BC₄²⁸⁺ as a regular pentagon: a lower bound from the local energy, built term by term

An electron moves around these fixed nuclei, with positions (x, y, z) in bohr:
  1: charge 5 at (0.557, 0, 0)
  2: charge 6 at (0.205, 0.485, 0)
  3: charge 6 at (−0.366, 0.3, 0)
  4: charge 6 at (−0.366, −0.3, 0)
  5: charge 6 at (0.205, −0.485, 0)
E is the ground-state energy. In atomic units, without the constant repulsion between the nuclei, H = −∇²/2 + V, where V is the sum over the nuclei of −(charge)/(distance from the nucleus). Write Δ for ∇².
A variational calculation with many Gaussians gives E ≈ −53.62 (computed). The task is to prove a lower bound without a basis set.

Terms that are alike share a coefficient, and are written as sums:
  Σ is over all the nuclei
  Σ_A is over nucleus 1
  Σ_B is over nuclei 2 and 5
  Σ_C is over nuclei 3 and 4
  Σ_K is over the pairs (1, 2) and (1, 5), 0.60 apart
  Σ_L is over the pairs (2, 3) and (5, 4), 0.60 apart
  Σ_M is over the pair (3, 4), 0.60 apart
Inside a sum, a is the electron's distance from the first nucleus and b from the second. So |∇a| = 1 and Δa = 2/a, and c = ∇a·∇b is the cosine of the angle between the directions to the two nuclei. Also r² = x² + y² + z².

The local energy of φ = exp(−S) is
  W = Hφ/φ = V + ΔS/2 − |∇S|²/2.
For any state ψ, integration by parts gives ⟨ψ|H − W|ψ⟩ = ∫|∇ψ − ψ∇φ/φ|²/2 ≥ 0, so E ≥ inf W (Barta's inequality). Here S must be finite inside the region. It may have cusps, but no kink across a surface, which would add a delta function to W. W is concave in the coefficients of S, so optimizing them is a convex problem with one constraint for each configuration, and only a few constraints are active. Adding a multiple of f to S changes W at the rate Δf/2 − ∇S·∇f. It can raise the best bound by at most its coefficient times the sum of these rates, weighted by the active constraints' Lagrange multipliers. Limits are for ε → 0⁺. Where W diverges, the constraint is that its leading coefficient is not negative, and the rates are those of that coefficient. The rates use the printed coefficients. Multipliers and optimized values are only computed. The multipliers add up to 1, apart from those where W diverges, and negligible ones are left out. “Proved” means that W ≥ the bound was verified for all configurations by interval arithmetic on boxes, with 1/r as a coordinate far away, and with each pole bounded through its coefficient. Proved bounds are rounded down, and the gaps and their percentages come from the bounds and E as printed.

Start with S = α Σ_A(a) + β Σ_B(a) + γ Σ_C(a), a product of orbitals on all the nuclei. W's poles at the nuclei must not be negative, so α ≥ 5, β ≥ 6 and γ ≥ 6. But far away all the ∇a are parallel, so |∇S|² tends to at least 841, and the best bound is only −841/2. S needs each cusp only near its own nucleus.

Each new term comes from a scan of simple ones, with additive constants sized from the variational calculation. Every candidate in turn is added, with all the coefficients roughly optimized, and one is picked by how close its bound comes to the computed E, with a penalty for a long formula. The other candidates shown are sampled afterwards, favouring those that gain, but leaving out any that beat it or nearly tie. Pairs of the candidates shown are tried too, though some may be skipped. A pair is kept only if it looks clearly better than those tried that include the term picked and have no tiny coefficient. The search also tries dropping a term that it added earlier, or changing any additive constant in it. These tries are reported only when they are adopted.

Round 1. About 290 candidates are tried for a term δf, including these:
  f = Σ_L(ln(a + b)), Δf = Σ_L(2/(a(a + b)) + 2/(b(a + b)) − 2(1 + c)/(a + b)²).
  f = ln(Σ(exp(−3a))), for which, with m for the sum, ∇m = Σ((−3 exp(−3a))∇a), Δm = Σ((9 − 6/a) exp(−3a)) and Δf = Δm/m − |∇m|²/m².
  f = Σ_K(ln(a² + b²)), Δf = Σ_K(12/(a² + b²) − 4a²/(a² + b²)² − 4b²/(a² + b²)² − 8abc/(a² + b²)²).
  f = Σ_M(1/(a + b)), Δf = Σ_M(−2/(a(a + b)²) − 2/(b(a + b)²) + 4(1 + c)/(a + b)³).
With all the coefficients optimized again:
  f | best δ | bound
  Σ_L(ln(a + b)) | 8.0 | −146.1
  ln(Σ(exp(−3a))) | −3.1 | −56.4
  Σ_K(ln(a² + b²)) | no gain (meaning under about 1% of what is left to gain)
  Σ_M(1/(a + b)) | −0.90 | −294.8
Keep ln(Σ(exp(−3a))), so that S = α Σ_A(a) + β Σ_B(a) + γ Σ_C(a) + δ ln(Σ(exp(−3a))).
With δ = −3.1, γ = −0.1, β = −0.2 and α = −0.4, E ≥ −56.4 is proved, which leaves a gap of 2.8 to the computed E.
At the optimum, the active constraints are:
  (1) (−0.332, 0.292, 0.137), 0.14 from nucleus 3: multiplier 0.88
  (2) (0.27, 0.51, 0.1), 0.12 from nucleus 2: multiplier 0.12

Round 2. About 280 candidates are tried for a term ηf, including these:
  f = x²/(0.02 + r²), Δf = 2/(0.02 + r²) − 14x²/(0.02 + r²)² + 8r²x²/(0.02 + r²)³.
  f = ln(Σ(exp(−5a))), for which, with m for the sum, ∇m = Σ((−5 exp(−5a))∇a), Δm = Σ((25 − 10/a) exp(−5a)) and Δf = Δm/m − |∇m|²/m².
  f = ln(0.2 Σ_A(exp(−5a)) + Σ_B(exp(−5a)) + Σ_C(exp(−5a))).
  f = x²/(0.05 + r²), Δf = 2/(0.05 + r²) − 14x²/(0.05 + r²)² + 8r²x²/(0.05 + r²)³.
  f = Σ_M(ln(a² + b²)), Δf = Σ_M(12/(a² + b²) − 4a²/(a² + b²)² − 4b²/(a² + b²)² − 8abc/(a² + b²)²).
With all the coefficients optimized again:
  f | rates at (1), (2) | weighted sum | best η | bound
  x²/(0.02 + r²) | 1.7, −1.3 | 1.3 | 0.042 | −56.34
  ln(Σ(exp(−5a))) | −1.9, −2.8 | −2.0 | −0.42 | −55.60
  ln(0.2 Σ_A(exp(−5a)) + Σ_B(exp(−5a)) + Σ_C(exp(−5a))) | −2.2, −4.3 | −2.5 | −0.44 | −55.45
  x²/(0.05 + r²) | 1.1, −1.4 | 0.8 | no gain
  Σ_M(ln(a² + b²)) | −0.68, −9.6 | −1.8 | −0.063 | −56.32
Keep ln(0.2 Σ_A(exp(−5a)) + Σ_B(exp(−5a)) + Σ_C(exp(−5a))), so that S = α Σ_A(a) + β Σ_B(a) + γ Σ_C(a) + δ ln(Σ(exp(−3a))) + η ln(0.2 Σ_A(exp(−5a)) + Σ_B(exp(−5a)) + Σ_C(exp(−5a))).
With η = −0.4, δ = −2.1, γ = 0.04, β = 0.1 and α = −0.37, E ≥ −55.48 is proved, which leaves a gap of 1.9.
At the optimum, the active constraints are:
  (1) (−0.05, 0, 0), 0.44 from nuclei 3 and 4: multiplier 0.49
  (2) (−0.394, 0.345, 0.111), 0.12 from nucleus 3: multiplier 0.43
  (3) (0.29, 0.56, 0), 0.11 from nucleus 2: multiplier 0.08

Round 3. About 280 candidates are tried for a term ζf, including these:
  f = ln(2 Σ_A(exp(−12a)) + Σ_B(exp(−12a)) + Σ_C(exp(−12a))).
  f = Σ_K(ln(a² + b²)).
  f = √(0.2 + r²), Δf = 3/√(0.2 + r²) − r²/((0.2 + r²)√(0.2 + r²)).
  f = Σ_K(1/(0.2 + ab)), Δf = Σ_K(−2a/(b(0.2 + ab)²) − 2b/(a(0.2 + ab)²) − 2c/(0.2 + ab)² + 2a²/(0.2 + ab)³ + 2b²/(0.2 + ab)³ + 4abc/(0.2 + ab)³).
  f = √(0.02 + r²), Δf = 3/√(0.02 + r²) − r²/((0.02 + r²)√(0.02 + r²)).
  f = Σ_K(1/(0.05 + ab)), Δf = Σ_K(−2a/(b(0.05 + ab)²) − 2b/(a(0.05 + ab)²) − 2c/(0.05 + ab)² + 2a²/(0.05 + ab)³ + 2b²/(0.05 + ab)³ + 4abc/(0.05 + ab)³).
With all the coefficients optimized again:
  f | rates at (1), (2), (3) | weighted sum | best ζ | bound
  ln(2 Σ_A(exp(−12a)) + Σ_B(exp(−12a)) + Σ_C(exp(−12a))) | 42, −15, −14 | 13 | 0.014 | −55.34
  Σ_K(ln(a² + b²)) | 15.1, −13.9, −11.9 | 0.47 | no gain
  √(0.2 + r²) | 3.4, −2.2, −4.5 | 0.36 | 2.7 | −54.80
  Σ_K(1/(0.2 + ab)) | −11, 13, 19 | 1.7 | no gain
  √(0.02 + r²) | 10, −3.0, −5.6 | 3.2 | 0.39 | −55.21
  Σ_K(1/(0.05 + ab)) | −12, 21, 200 | 19 | no gain
Keep √(0.2 + r²), so that S = α Σ_A(a) + β Σ_B(a) + γ Σ_C(a) + δ ln(Σ(exp(−3a))) + η ln(0.2 Σ_A(exp(−5a)) + Σ_B(exp(−5a)) + Σ_C(exp(−5a))) + ζ√(0.2 + r²).
With ζ = 3, η = −0.74, δ = −1.77, γ = −0.85, β = −0.9 and α = −0.37, E ≥ −54.84 is proved, which leaves a gap of 1.2.
At the optimum, the active constraints are:
  (1) (−0.338, 0.363, 0.106), 0.13 from nucleus 3: multiplier 0.57
  (2) (0.34, 0, 0.17), 0.28 from nucleus 1: multiplier 0.25
  (3) (−0.24, 0, 0.18), 0.37 from nuclei 3 and 4: multiplier 0.18

Round 4. About 270 candidates are tried for a term κf, including these:
  f = Σ_K(1/(0.2 + ab)).
  f = ln(Σ(1/(1 + a))), for which, with m for the sum, ∇m = Σ((−1/(1 + a)²)∇a), Δm = Σ(2/(1 + a)³ − 2/(a(1 + a)²)) and Δf = Δm/m − |∇m|²/m².
  f = ln(Σ_A(exp(−5a)) + Σ_B(exp(−5a)) + 2 Σ_C(exp(−5a))).
  f = Σ_M(1/(a + b)).
With all the coefficients optimized again:
  f | rates at (1), (2), (3) | weighted sum | best κ | bound
  Σ_K(1/(0.2 + ab)) | 6.5, −1.6, 3.5 | 3.9 | 0.011 | −54.77
  ln(Σ(1/(1 + a))) | 0.36, −0.21, −0.13 | 0.13 | 3.5 | −54.52
  ln(Σ_A(exp(−5a)) + Σ_B(exp(−5a)) + 2 Σ_C(exp(−5a))) | −5.3, 3.3, 4.4 | −1.4 | −0.35 | −54.49
  Σ_M(1/(a + b)) | 8.3, 0.57, −0.31 | 4.8 | 0.056 | −54.58
Keep ln(Σ_A(exp(−5a)) + Σ_B(exp(−5a)) + 2 Σ_C(exp(−5a))), so that S = α Σ_A(a) + β Σ_B(a) + γ Σ_C(a) + δ ln(Σ(exp(−3a))) + η ln(0.2 Σ_A(exp(−5a)) + Σ_B(exp(−5a)) + Σ_C(exp(−5a))) + ζ√(0.2 + r²) + κ ln(Σ_A(exp(−5a)) + Σ_B(exp(−5a)) + 2 Σ_C(exp(−5a))).
With κ = −0.34, ζ = 3.4, η = −0.37, δ = −1.83, γ = −0.97, β = −0.8 and α = −0.87, E ≥ −54.53 is proved, which leaves a gap of 0.91.
At the optimum, the active constraints are:
  (1) (0.16, 0, 0.25), 0.47 from nucleus 1: multiplier 0.49
  (2) (−0.334, 0.372, 0.059), 0.098 from nucleus 3: multiplier 0.33
  (3) (0.18, 0.45, 0.15), 0.16 from nucleus 2: multiplier 0.18

Round 5. About 270 candidates are tried for a term νf, including these:
  f = ln(Σ(1/(1 + a)²)), for which, with m for the sum, ∇m = Σ((−2/(1 + a)³)∇a), Δm = Σ(6/(1 + a)⁴ − 4/(a(1 + a)³)) and Δf = Δm/m − |∇m|²/m².
  f = 1/Σ(a), for which, with m for the sum, ∇m = Σ((1)∇a), Δm = Σ(2/a) and Δf = 2|∇m|²/m³ − Δm/m².
  f = ln(Σ(1/(0.03 + a²))), for which, with m for the sum, ∇m = Σ((−2a/(0.03 + a²)²)∇a), Δm = Σ(8a²/(0.03 + a²)³ − 6/(0.03 + a²)²) and Δf = Δm/m − |∇m|²/m².
  f = ln(Σ(a)), for which, with m for the sum, ∇m = Σ((1)∇a), Δm = Σ(2/a) and Δf = Δm/m − |∇m|²/m².
  f = ln(Σ_A(exp(−8a)) + Σ_B(exp(−8a)) + 5 Σ_C(exp(−8a))).
One more from the sample is left out, because its weighted sum of rates is unreliable.
With all the coefficients optimized again:
  f | rates at (1), (2), (3) | weighted sum | best ν | bound
  ln(Σ(1/(1 + a)²)) | 0.922, −1.38, 0.493 | 0.085 | 0.66 | −54.45
  1/Σ(a) | 0.19, 0.38, 0.23 | 0.26 | 1.7 | −54.20
  ln(Σ(1/(0.03 + a²))) | 6.1, −23, −0.88 | −4.8 | −0.019 | −54.43
  ln(Σ(a)) | −0.23, −0.70, −0.25 | −0.39 | −1.0 | −54.17
  ln(Σ_A(exp(−8a)) + Σ_B(exp(−8a)) + 5 Σ_C(exp(−8a))) | 24.7, −31.4, 1.74 | 2.1 | 0.031 | −54.44
Keep ln(Σ(a)), so that S = α Σ_A(a) + β Σ_B(a) + γ Σ_C(a) + δ ln(Σ(exp(−3a))) + η ln(0.2 Σ_A(exp(−5a)) + Σ_B(exp(−5a)) + Σ_C(exp(−5a))) + ζ√(0.2 + r²) + κ ln(Σ_A(exp(−5a)) + Σ_B(exp(−5a)) + 2 Σ_C(exp(−5a))) + ν ln(Σ(a)).
With ν = −1, κ = −0.3, ζ = 4.2, η = −0.35, δ = −2.1, γ = −0.9, β = −0.7 and α = −0.76, E ≥ −54.19 is proved, which leaves a gap of 0.57.
At the optimum, the active constraints are:
  (1) (0.24, 0.55, 0.17), 0.19 from nucleus 2: multiplier 0.28
  (2) (−0.318, 0.393, 0.043), 0.11 from nucleus 3: multiplier 0.25
  (3) (−0.29, 0, 0), 0.31 from nuclei 3 and 4: multiplier 0.25
  (4) (0.24, 0, 0), 0.32 from nucleus 1: multiplier 0.14
  (5) (0.05, 0.3, 0), 0.24 from nucleus 2: multiplier 0.08

Round 6. About 260 candidates are tried for a term τf, including these:
  f = Σ_B(ln(0.2 + a²)), Δf = Σ_B(6/(0.2 + a²) − 4a²/(0.2 + a²)²).
  f = 1/Σ(1/(0.1 + a)), for which, with m for the sum, ∇m = Σ((−1/(0.1 + a)²)∇a), Δm = Σ(2/(0.1 + a)³ − 2/(a(0.1 + a)²)) and Δf = 2|∇m|²/m³ − Δm/m².
  f = ln(Σ(1/(0.5 + a))), for which, with m for the sum, ∇m = Σ((−1/(0.5 + a)²)∇a), Δm = Σ(2/(0.5 + a)³ − 2/(a(0.5 + a)²)) and Δf = Δm/m − |∇m|²/m².
  f = Σ_M(ln(0.2 + ab)), Δf = Σ_M(2a/(b(0.2 + ab)) + 2b/(a(0.2 + ab)) + 2c/(0.2 + ab) − a²/(0.2 + ab)² − b²/(0.2 + ab)² − 2abc/(0.2 + ab)²).
  f = ln(Σ(1/(0.1 + a))), for which, with m for the sum, ∇m = Σ((−1/(0.1 + a)²)∇a), Δm = Σ(2/(0.1 + a)³ − 2/(a(0.1 + a)²)) and Δf = Δm/m − |∇m|²/m².
The rates are left out, because not all their weighted sums are reliable.
With all the coefficients optimized again:
  f | best τ | bound
  Σ_B(ln(0.2 + a²)) | 0.048 | −54.12
  1/Σ(1/(0.1 + a)) | −0.47 | −54.10
  ln(Σ(1/(0.5 + a))) | 0.47 | −54.09
  Σ_M(ln(0.2 + ab)) | 0.014 | −54.16
  ln(Σ(1/(0.1 + a))) | 0.024 | −54.12
Keep ln(Σ(1/(0.5 + a))), so that S = α Σ_A(a) + β Σ_B(a) + γ Σ_C(a) + δ ln(Σ(exp(−3a))) + η ln(0.2 Σ_A(exp(−5a)) + Σ_B(exp(−5a)) + Σ_C(exp(−5a))) + ζ√(0.2 + r²) + κ ln(Σ_A(exp(−5a)) + Σ_B(exp(−5a)) + 2 Σ_C(exp(−5a))) + ν ln(Σ(a)) + τ ln(Σ(1/(0.5 + a))).
With τ = 0.5, ν = −0.9, κ = −0.3, ζ = 3.8, η = −0.33, δ = −2.195, γ = −0.77, β = −0.6 and α = −0.65, E ≥ −54.11 is proved, which leaves a gap of 0.49.

In all, S = −0.65 Σ_A(a) − 0.6 Σ_B(a) − 0.77 Σ_C(a) − 2.195 ln(Σ(exp(−3a))) − 0.33 ln(0.2 Σ_A(exp(−5a)) + Σ_B(exp(−5a)) + Σ_C(exp(−5a))) + 3.8√(0.2 + r²) − 0.3 ln(Σ_A(exp(−5a)) + Σ_B(exp(−5a)) + 2 Σ_C(exp(−5a))) − 0.9 ln(Σ(a)) + 0.5 ln(Σ(1/(0.5 + a)))
gives E ≥ −54.11. The gap is 0.91% of the binding energy, −E.